24 bosons on Haldane's sphere at 2l = 10 with V₀, V₂ and V₄ repulsion

N = 24 bosons share the 11 orbitals of one Landau level on a sphere, a finite shell with l = 5. That is the value 2l = (1/2) N − 2 of the Read–Rezayi ν = 2 state. With n_m the number of pairs of angular momentum 2l − m (m even), and Haldane's pseudopotentials V_m as coefficients,
H = n₀ + 0.5 n₂ + 0.25 n₄.
Bound the ground-state energy E.

Bounds are rounded outwards (lower ones down, upper ones up), and the certificate's constant down. Gaps come from the printed numbers.

The 6 numbers n_m ≥ 0 sum to 276. Spread evenly over the pair states they give 136.95, the mean energy of all 1.3×10⁸ states. The occupations 5 0 0 0 10 0 0 0 0 9 0 of the L_z orbitals give E ≤ 114.63. An unrestricted condensate (70 ms) gives E ≤ 117.26. Gaps to the best upper bound are given as shares of the 22.32 gained below that mean.

Minimizing ⟨H⟩ over mean n_m, under conditions that every state obeys, bounds E from below. The rank-k density multipole has the square G_k = 24 + 2 Σ R_k(m) n_m ≥ 0, where the 6j symbol in R_k(m) = 11(−1)^m{5 5 10−m; 5 5 k} makes it a polynomial in x = (10 − m)(11 − m)/60 − 1: R₁ = x, R₂ = (60 x² + x − 20)/39.
With G₁ alone, the minimum 99.23 has n₂ ≈ 198.46 and n₆ ≈ 77.54, where R₁ ≈ 0.200, −0.667 and G₁ = 0. Dually, with rounded multipliers, every V_m ≥ 0.3846 + 0.5769 R₁, and Σ R_k n_m ≥ −12, so E ≥ 276·0.3846 − 12·0.5769 ≥ 99.22.
With G₁ and G₂ alone, the minimum 105.18 has n₀ = 840/19, n₂ ≈ 121.94 and n₆ ≈ 109.85, where R₂ ≈ 0.577, −0.446, 0.154 and G₁ = G₂ = 0. Dually, again with rounded multipliers, every V_m ≥ 0.4129 + 0.6407 R₁ + 0.0921 R₂, so E ≥ 276·0.4129 − 12·0.7328 ≥ 105.16.
With G₁, …, G₄ alone, the minimum 106.09 has n₀ ≈ 41.37, n₂ ≈ 129.44, n₆ ≈ 98.45 and n₁₀ ≈ 6.74, where R₄ ≈ 0.154, 0.154, −0.457, 1.000 and G₁ = G₂ = G₄ = 0.
With G₁, …, G₈ alone, the minimum 106.45 has n₀ ≈ 40.64, n₂ ≈ 131.64, n₆ ≈ 91.43, n₈ ≈ 10.64 and n₁₀ ≈ 1.67, where R₇ ≈ 0.004, 0.164, −0.410, 0.508, −1.000 and G₁ = G₂ = G₄ = G₇ = 0.
Each row gives the bound, and the multipole that its minimum violates most, both from unrounded n_m.
conditions | E ≥ | gap | worst multipole | time
G_k, k ≤ 1 | 99.23 | 69% | G₂ = −129 | <1 ms
G_k, k ≤ 2 | 105.18 | 42% | G₇ = −26 | <1 ms
G_k, k ≤ 3 | 105.18 | 42% | G₇ = −26 | <1 ms
G_k, k ≤ 4 | 106.09 | 38% | G₇ = −27 | <1 ms
G_k, k ≤ 5 | 106.09 | 38% | G₇ = −27 | <1 ms
G_k, k ≤ 6 | 106.09 | 38% | G₇ = −27 | <1 ms
G_k, k ≤ 8 | 106.45 | 37% | all ≥ 0 | <1 ms

A rounded certificate for the full linear program subtracts
0.2971 G₁ + 0.0625 G₂ + 0.0369 G₄ + 0.013 G₇
from H, leaving the constant −9.82800 and pair energies ≥ 0.42126. So E ≥ 276·0.42126 − 9.82800 ≥ 106.43. The best trial state's excess of 8.20 over that sits, by unrounded values, in G₁ (54%), G₂ (17%), G₄ (12%), n₄ (10%) and G₇ (7%). The unrounded certificate, which isn't printed, proves the stronger 106.45.

In all, 106.45 ≤ E ≤ 114.63, with the lower bound from the unrounded certificate.

The mean n_m at each optimum, and the structure factor from all the unrounded n_m (uncertified):
m | x | spread evenly | linear program | best trial
0 | 0.83 | 87.82 | 40.64 | 53.92
2 | 0.20 | 71.09 | 131.64 | 109.48
4 | −0.30 | 54.36 | 0 | 23.86
6 | −0.67 | 37.64 | 91.43 | 66.71
8 | −0.90 | 20.91 | 10.64 | 22.03
10 | −1.00 | 4.18 | 1.67 | 0
G_k/24 for k = 1, …, 10, linear program: 0, 0, 0.11, 0, 7.78, 5.85, 0, 2.44, 4.57, 2.83.
Best trial: 0.61, 0.92, 0.96, 1.14, 6.05, 4.21, 1.90, 2.17, 4.10, 2.95.

Adding ⟨H⟩ ≤ 114.63 and extremizing each quantity proves that every ground state has 40.29 ≤ ⟨n₀⟩ ≤ 88.21, 7.01 ≤ ⟨n₂⟩ ≤ 135.39, ⟨G₅⟩ ≤ 190.39 and G₁ ≤ 27.6. As L(L + 1) = 30 G₁, its angular momentum is L ≤ 28, out of a possible 120.